Two-sided bounds on the ionization energies of 1,3,5-trioxane

1,3,5-Trioxane, C₃H₆O₃, has the SMILES C1OCOCO1, whose order numbers its heavy atoms. The conformer taken has these (x, y, z) in Å and their images under x → −x: C1 (1.15, 0.06, −0.67), O2 (0, 0.50, −1.35), O4 (−1.17, 0.50, 0.67), C5 (0, 0.06, 1.33), H on C1 (2.02, 0.49, −1.17), H on C1 (1.20, −1.05, −0.69), H on C5 (0, −1.05, 1.39), H on C5 (0, 0.49, 2.33). Ĥ is the Coulomb Hamiltonian of 6 electrons (42 more are frozen) in 9 orbitals: 14a′² 9a″² 15a′² of Hartree–Fock (RHF) in cc-pVDZ, and the span of their 6 most occupied MP2 natural virtuals. Its rounded integrals define a finite-basis problem, not the continuum one. Energies are in eV, with totals counted from E(RHF) = −341.676 Eh. The Fock levels are 14a′ −12.80 (53% on O2), 9a″ −12.79, 15a′ −11.94 (29% on H), 10a″ 19.33 (23% on C5), 16a′ 19.90 (41% on C5), 11a″ 20.40, 17a′ 23.71, 18a′ 28.09 and 12a″ 28.11. Percentages are uncertified weights of orbitals on atoms (all H together) and, below, of vectors in excitations i → a of the RHF determinant (only the largest are listed).

ψ is the lowest of 1280 ¹A′ states (in Cs). Bound the vertical ionization energies I₁ ≤ I₂ ≤ …, counted within each symmetry, to ²A′ and ²A″ states of C₃H₆O₃⁺ in the same orbitals, with trial spaces of up to n + 1 holes and n particles (1h, 2h1p, …) and sharp floors under higher levels. Bounds are rounded outwards. Widths are taken from the printed bounds; other table entries, intermediate steps and diagnostics use unrounded values.

As exceptions, the intervals for I + ε and comparisons between bounds come from the printed numbers. In the tables, the Ritz value θ₁ is an upper bound, and so is rounded up.

A converged Temple bound fixes ψ's energy at −0.7585. Counted from there, Ritz values θ_j are upper bounds on I_j. Let W be the Gram matrix of their residuals, with W₁₁ = σ₁². Let β_m be level m + 1, rounded down after an untimed diagonalization and proved by a Cholesky factorization, so that I_(m+1) ≥ β_m. If θ_m < β_m, the eigenvalues of the m×m matrix θ_j δ_jk − W_jk/√((β_m − θ_j)(β_m − θ_k)) are lower bounds on I₁ to I_m (Lehmann; Temple for m = 1).

²A′ has 950 states, beginning with 98% 15a′ hole, 97% 14a′ hole, 43% 15a′² → 16a′ and 68% 9a″ 15a′ → 10a″, and β₁ = 12.52, β₂ = 32.23 and β₃ = 32.61. The bare 15a′ hole has θ = 11.945 + 0.758, and 20% of its variance is from 2h1p terms; its largest part is 6.6% 14a′ 9a″ 15a′ → 10a″ 17a′. At 3h2p, θ₁ = 11.800, θ₂ = 12.540, W₁₁ = 1.366, W₂₂ = 1.389 and |W₁₂| = 0.003007. Temple gives I₁ ≥ 11.800 − 1.366/(12.52 − 11.800) ≈ 9.90. For m = 2 the diagonal is 11.800 − 1.366/20.430 = 11.73 and 12.540 − 1.389/19.690 = 12.47, and the coupling 0.003007/√(20.430×19.690) = 0.000150, so I₁ ≥ 11.73 and I₂ ≥ 12.46.
space | size | ms | θ₁ | σ₁ | I₁ ≥ (m = 1) | I₁ ≥ (m = 2) | I₁ ≥ (m = 3) | I₂ without β₁
1h | 2 | 3 | 12.71 | 6.76 | – | 10.36 | – | [11.15, 13.57]
2h1p | 29 | 4 | 12.38 | 5.92 | −238 | 10.61 | – | [11.58, 12.98]
3h2p | 182 | 8 | 11.800 | 1.17 | 9.903 | 11.732 | −173 | [12.469, 12.540]
4h3p | 527 | 30 | 11.788 | 0.499 | 11.447 | 11.775 | 11.775 | [12.5189, 12.5259]
5h4p | 845 | 97 | 11.7853 | 0.0645 | 11.7795 | 11.7850 | 11.7850 | [12.5244, 12.5247]
At 2h1p, m = 2 is 140 times as tight as Temple. At 3h2p, m = 3 is 97 times looser than Temple.

²A″ has 940 states, beginning with 97% 9a″ hole, 49% 9a″ 15a′ → 16a′, 38% 9a″ 15a′ → 16a′ and 36% 14a′ 15a′ → 10a″, and β₁ = 32.33, β₂ = 32.54 and β₃ = 32.92. The bare 9a″ hole has θ = 12.790 + 0.758, and 40% of its variance is from 2h1p terms; its largest part is 7.8% 9a″² → 12a″. At 2h1p, Temple gives I₁ ≥ 12.906 − 5.114²/(32.33 − 12.906) ≈ 11.55.
space | size | ms | θ₁ | σ₁ | I₁ ≥ (m = 1) | I₁ ≥ (m = 2) | I₁ ≥ (m = 3)
1h | 1 | 1 | 13.55 | 6.79 | 11.09 | – | –
2h1p | 28 | 3 | 12.91 | 5.11 | 11.55 | – | –
3h2p | 178 | 6 | 12.481 | 1.18 | 12.409 | – | −212
4h3p | 523 | 29 | 12.4663 | 0.374 | 12.4592 | 12.4593 | 12.4594
5h4p | 835 | 98 | 12.4652 | 0.0595 | 12.4649 | 12.4649 | 12.4649
At 3h2p, m = 3 is 3100 times looser than Temple.

The best bounds, including those from β, compare with Koopmans' theorem (ε is the Fock level, as rounded) as follows, for the distinct tabulated levels enclosed to within 2 eV:
state | largest part | I | width/I | Koopmans' −ε | I + ε
1 ²A′ | 98% 15a′ hole | [11.7850, 11.7853] | 0.0025% | 11.94 | [−0.1550, −0.1547]
1 ²A″ | 97% 9a″ hole | [12.4649, 12.4652] | 0.0024% | 12.79 | [−0.3251, −0.3248]
2 ²A′ | 97% 14a′ hole | [12.5244, 12.5247] | 0.0024% | 12.80 | [−0.2756, −0.2753]